Stretching zero-point energy of 3-aminothiophene

Consider the 5 bonds to hydrogen of 3-aminothiophene (SMILES Nc1ccsc1), leaving out all other motion: 1 is N–H (1.015 Å, a = 2.15 Å⁻¹); 2 is N–H (1.015 Å, a = 2.14 Å⁻¹); 3 is C–H (1.089 Å, a = 1.9 Å⁻¹); 4 is C–H (1.089 Å, a = 1.9 Å⁻¹); 5 is C–H (1.092 Å, a = 1.91 Å⁻¹). With Δrᵢ a bond's extension and aᵢ its Morse parameter, let xᵢ = aᵢΔrᵢ ∈ ℝ, pᵢ = −i∂/∂xᵢ and yᵢ = 1 − exp(−xᵢ). Wilson's kinetic matrix and B3LYP/def2-SVP force constants, rounded and without couplings under 0.4%, give symmetric matrices g and f. In cm⁻¹, H = p·gp + y·fy, with

p·gp = 82.9p₁² + 82.1p₂² + 65.5(p₃² + p₄²) + 66.1p₅² − 3.9p₁p₂,
y·fy = 39400y₁² + 39900y₂² + 40300(y₃² + y₄²) + 38900y₅².

Bound its lowest eigenvalue E. All claims are about this model, not about experiment.

Bounds, including any figure marked "at least", are rounded outwards (lower ones down, upper ones up); within lower bounds, ε and d·η/2 are rounded up, and the bonds' energies down, while the full N is shrunk slightly. The percentages below come from the printed numbers.

Uncoupled, each bond would be a Morse oscillator with energy √(gᵢᵢfᵢᵢ) − gᵢᵢ/4, in all 1786.5547 + 1789.3894 + 1608.3250 + 1608.3250 + 1586.9992 = 8379.5933. Since |2gᵢⱼpᵢpⱼ| ≤ ε(gᵢᵢpᵢ² + gⱼⱼpⱼ²) for ε = |gᵢⱼ|/√(gᵢᵢgⱼⱼ), and likewise for f, paying for the cross terms leaves the shares (0.976, 0.976, 1, 1, 1) of the gᵢᵢ and (1, 1, 1, 1, 1) of the fᵢᵢ. So E ≥ 1765.23 + 1768.03 + 1608.32 + 1608.32 + 1586.99 = 8336.89, and with one quantum in bond 5 the next level is at least 11411.74.

Completing a square with any vector field F(x) gives p·gp ≥ div F − F·g⁻¹F. Take F = N(y − η) for a matrix N with diagonal d, so that div F = Σdᵢ(1 − yᵢ), and put η = f⁻¹d/2. What remains is a quadratic form, and

E ≥ tr N − d·η/2 whenever f − Nᵀg⁻¹N ⪰ 0.

For N = diag(1785.7, 1788.4, 1624.6, 1624.6, 1603.5) that matrix has the pivots 914, 3.97, 4.96, 4.96, 1.18, and E ≥ 8426.8 − 89.55. The choice N = √(gf) makes the matrix vanish. Its trace is half the sum of the harmonic frequencies 3207.0, 3249.4, 3249.4, 3574.1, 3659.8, which before their rounding is at least 8469.8656. It has d = (1807.15, 1809.79, 1624.70, 1624.70, 1603.52) and η = (0.0229, 0.0227, 0.0202, 0.0202, 0.0206), whose unrounded values give d·η/2 ≤ 90.5193. A rounded version that passes the test exactly is N = [1807.15, −21.51, 0, 0, 0; −21.24, 1809.78, 0, 0, 0; 0, 0, 1624.69, 0, 0; 0, 0, 0, 1624.69, 0; 0, 0, 0, 0, 1603.52], which gives 8379.311.

From above, take the product of exp(−bᵢ(1 − mᵢ)xᵢ + bᵢyᵢ), with b = (21.8, 22.05, 24.8, 24.8, 24.26) and means ⟨y⟩ = m = (0.0229, 0.0227, 0.0202, 0.0202, 0.0206). Its energy is 4144.386 (kinetic) + 4144.590 (variances) + 90.617 (m·fm). Ritz's method multiplies it by polynomials in y. Each distance below is to the best opposite bound, 8379.348302 or 8379.348303, relative to the anharmonic correction 90.5193.

method | bound | distance | time
N diagonal | ≥ 8337.25 | 47% | 20 ms
N on bonds that meet (7 entries) | ≥ 8379.3463 | 0.0022% | 20 ms
N full (25 entries) | ≥ 8379.3463 | 0.0022% | 7 ms
degree 0 (1 function) | ≤ 8379.60 | 0.28% | 30 ms
degree 2 (21 functions) | ≤ 8379.3521 | 0.0042% | 30 ms
degree 4 (126 functions) | ≤ 8379.348306 | 4.4×10⁻⁶% | 30 ms
degree 6 (462 functions) | ≤ 8379.348303 | 1.1×10⁻⁶% | 50 ms

Temple's inequality, with the variance 0.0003685 at degree 6 and the next level's bound 11411.74, gives E ≥ 8379.348302. That beats the full N. So 8379.348302 ≤ E ≤ 8379.348303 for 3-aminothiophene, and the uncoupled value is too high by at least 0.24.

Forcing some entries of N to zero, and maximizing its trace again, shows what the 5 kinds of pair with the largest |NᵢⱼNⱼᵢ| are worth; the loss is the fall in the lower bound. Couplings are relative to the geometric mean of the diagonal, and the correlation of the y's is the Ritz state's.

pairs | bonds | in g | in f | correlation | loss
(1,2) | N–H, N–H | −0.024 | 0 | −0.012 | 42
(1,3) | N–H, C–H | 0 | 0 | 0.000 | <0.3
(1,4) | N–H, C–H | 0 | 0 | 0.000 | <0.3
(1,5) | N–H, C–H | 0 | 0 | 0.000 | <0.3
(2,3) | N–H, C–H | 0 | 0 | 0.000 | <0.3

For other masses, recalculate the full N, and the Ritz value at degree 6 with b and m adapted to the new g. A deuteron on bond 1 makes g₁₁ = 44.27 and 7902.2752 ≤ E ≤ 7902.2779. A deuteron on bond 2 makes g₂₂ = 43.83 and 7901.2828 ≤ E ≤ 7901.2855. A deuteron on bond 3 makes g₃₃ = 35.33 and 7955.4193 ≤ E ≤ 7955.4214. A deuteron on bond 4 makes g₄₄ = 35.33 and 7955.4193 ≤ E ≤ 7955.4214. A deuteron on bond 5 makes g₅₅ = 35.61 and 7960.4021 ≤ E ≤ 7960.4041. In this model deuterium therefore prefers bond 2 (N–H), by at least 0.98 cm⁻¹.

Gaps and ratios use the printed bounds unless stated. Intermediate decimals and uncertified values are each rounded from full precision. The final lower bound is from Temple's inequality. The rounded N that is printed proves less.